The saturation field of the Hubbard model on the chain of edge-sharing hexagons

Spin-½ electrons move on an infinite one-dimensional lattice with sites A, B, C and D in each cell. Each cell's bonds, with the far end's cell offset in brackets, are of two types:
  α (legs): A–B, C–D, B–A(1), D–C(1)
  β (rungs): A–C
Coordination numbers are 3 for A and C, and 2 for B and D.

  H = −Σ_bonds t T_ij + Σ_sites (U/2) q_i²,

with T_ij = Σ_σ (c†_iσ c_jσ + h.c.) and q_i = n_i − 1. Here t = 1 and U = 5. There is n = 1 electron per site. A field adds −ω times the total Sᶻ. What is the least ω = ω_c at which the state with all spins up is a ground state?

Bounds are rounded outwards (lower ones down, upper ones up), and Lanczos's values of Δ up; a tiny safety margin can shift even round values. Percentages come from the printed bounds.

A lower bound on ω_c. The polarized state cannot hop, and is an eigenstate of H with energy 0 per site. If one flipped spin changes H by Δ, a dilute gas of them wins for ω < −Δ. Apply 2 S⁻_A − S⁻_B − 2 S⁻_C + S⁻_D, summed over the cells R with phase exp(ikR) at k = 0. Lanczos's recursion from this state has the diagonal elements 0, 5, 2125/429, ≈4.9676, ≈4.9034 and squared couplings 10.4, 6.6, ≈9.2752, ≈5.3040. Numbers marked ≈ are rounded from exact fractions, which the later steps use. Two vectors give Δ = 2.5 − √(6.25 + 10.4) ≤ −1.5804, and further ones −1.7897, −1.8463 and −1.8557.
A larger basis has every configuration, up to translation, that H reaches in a few steps from a flip within one site. With 160 of them, the lowest Δ is about −1.858 at k = 0, −1.839 at π/6, −1.782 at π/3, −1.694 at π/2, −1.588 at 2π/3, −1.488 at 5π/6 and −1.444 at π. At k = 0 the proved bounds are:
steps | configurations | ω_c is at least
1 | 14 | 1.5892
2 | 30 | 1.7946
3 | 48 | 1.8494
4 | 64 | 1.8568
6 | 96 | 1.8584
Going on to 192 configurations adds nothing at this precision.
The flip can also fall apart. A hole at k = 0 changes H by at most −0.0615, and a distant down electron at k = 0 by at most −0.0615, so ω_c ≥ 0.123, which is no better.

An upper bound. Spread the terms of one cell of H − ωSᶻ over equivalent places in a cluster operator h, or in several (I, II, …). The whole is then a positive sum of symmetric copies of these, so if all spins up is lowest in each, it is an exact ground state. The table has the least ω for which this was proved, with each type of term's total shared equally and with the shares optimized. In equal sharing, each of several clusters counts once for every symmetric copy that it has per cell. The equivalent sites are A ~ C and B ~ D. Sites are named by position, so B1 is site B of cell 1.
row | sites | bonds | equal weights | optimized | excess over 1.8584 | seconds
(a) | A0 C0; A0 B0 | 1β; 1α | 4.001 | 3.179 | 71% | 0.1
(b) | A0 B0 C0 | 1α 1β | 3.874 | 2.663 | 43% | 0.1
(c) | A0 B0 C0 D0 | 2α 1β | 2.624 | 2.624 | 41% | 0.1
(d) | B0 A1 B1 C1 | 2α 1β | 3.503 | 2.360 | 27% | 0.1
(e) | A0 B0 C0 D0 A1 | 3α 1β | 2.795 | 2.251 | 21% | 0.4
(f) | A0 B0 A1 B1 C1 | 3α 1β | 3.243 | 2.151 | 16% | 0.5
(g) | A0 B0 C0 D0 A1 C1 | 4α 2β | 2.192 | 2.192 | 18% | 0.7
(h) | A0 B0 A1 B1 C1 A2 | 4α 1β | 3.394 | 2.059 | 11% | 0.9
(i) | A0 B0 C0 D0 A1 B1 C1 | 5α 2β | 2.422 | 2.059 | 11% | 5
(j) | A0 B0 D0 A1 B1 C1 D1 | 5α 1β | 2.908 | 2.044 | 10% | 3

Row (a), with sites numbered from 1 as listed, has bonds β 12 in I and α 12 in II. At ω = 3.18, take
  h on I = −T_12 + 2.715(q_1² + q_2²)/2 − 2.12(Sᶻ_1 + Sᶻ_2)/2.
  h on II = −4 T_12 + 2.285 q_1² + 5 q_2² − 4.24 Sᶻ_1 − 6.36 Sᶻ_2.
All spins up has −1.06 and −5.3. With Sᶻ lower by ½, 1, 3/2, … the lowest levels exceed that by about 0.89, 0.0003, 1.95, 2.12 on I; 1.87, 0.002, 7.51, 10.60 on II. So ω_c ≤ 3.18. The table's 3.179 has a separate certificate, not shown, with less rounded coefficients.

Row (b) has bonds α 12, β 13. At ω = 2.67, take
  h = −4 T_12 − T_13 + 5.212 q_1² − 0.212 q_3² + 5 q_2² − 4.537 Sᶻ_1 − 0.803 Sᶻ_3 − 5.34 Sᶻ_2.
All spins up has −5.34. The levels exceed that by about 0.004, 0.009, 0.52, 1.21, 8.89, 10.68. So ω_c ≤ 2.67. The table's 2.663 has a separate certificate.

Row (f) has bonds α 12 23 34, β 35. At ω = 2.16, take
  h = −0.891 T_12 − 2.03 T_23 − 1.079 T_34 − T_35 − 0.138 q_1² + 4.504 q_3² + 0.634 q_5² + 4.122 q_2² + 0.878 q_4² − 0.618 Sᶻ_1 − 2.898 Sᶻ_3 − 0.804 Sᶻ_5 − 3.182 Sᶻ_2 − 1.138 Sᶻ_4.
All spins up has −4.32. The levels exceed that by about 0.003, 0.007, 0.11, 0.36, 0.98, 1.21, 2.83, 3.47, 7.70, 8.64. So ω_c ≤ 2.16. The table's 2.151 has a separate certificate.

Row (h) has bonds α 12 23 34 46, β 35. At ω = 2.06, take
  h = −1.141(T_12 + T_46)/2 − 2.859(T_23 + T_34)/2 − T_35 + 0.068(q_1² + q_6²)/2 + 4.388 q_3² + 0.544 q_5² + 5(q_2² + q_4²)/2 − 0.731(Sᶻ_1 + Sᶻ_6)/2 − 2.583 Sᶻ_3 − 0.806 Sᶻ_5 − 4.12(Sᶻ_2 + Sᶻ_4)/2.
All spins up has −4.12. The levels exceed that by about 0.09, 0.0007, 0.10, 0.14, 0.35, 0.42, 1.48, 1.80, 3.52, 3.92, 7.54, 8.24. So ω_c ≤ 2.06. The table's 2.059 has a separate certificate.

Row (j) is best, and equal weights reach only 2.192. Result: 1.8584 ≤ ω_c ≤ 2.044. So no larger complex can lie more than 0.1856 per flip below the best of the trial states. The upper bound comes from row (j), by a separate certificate that is not shown.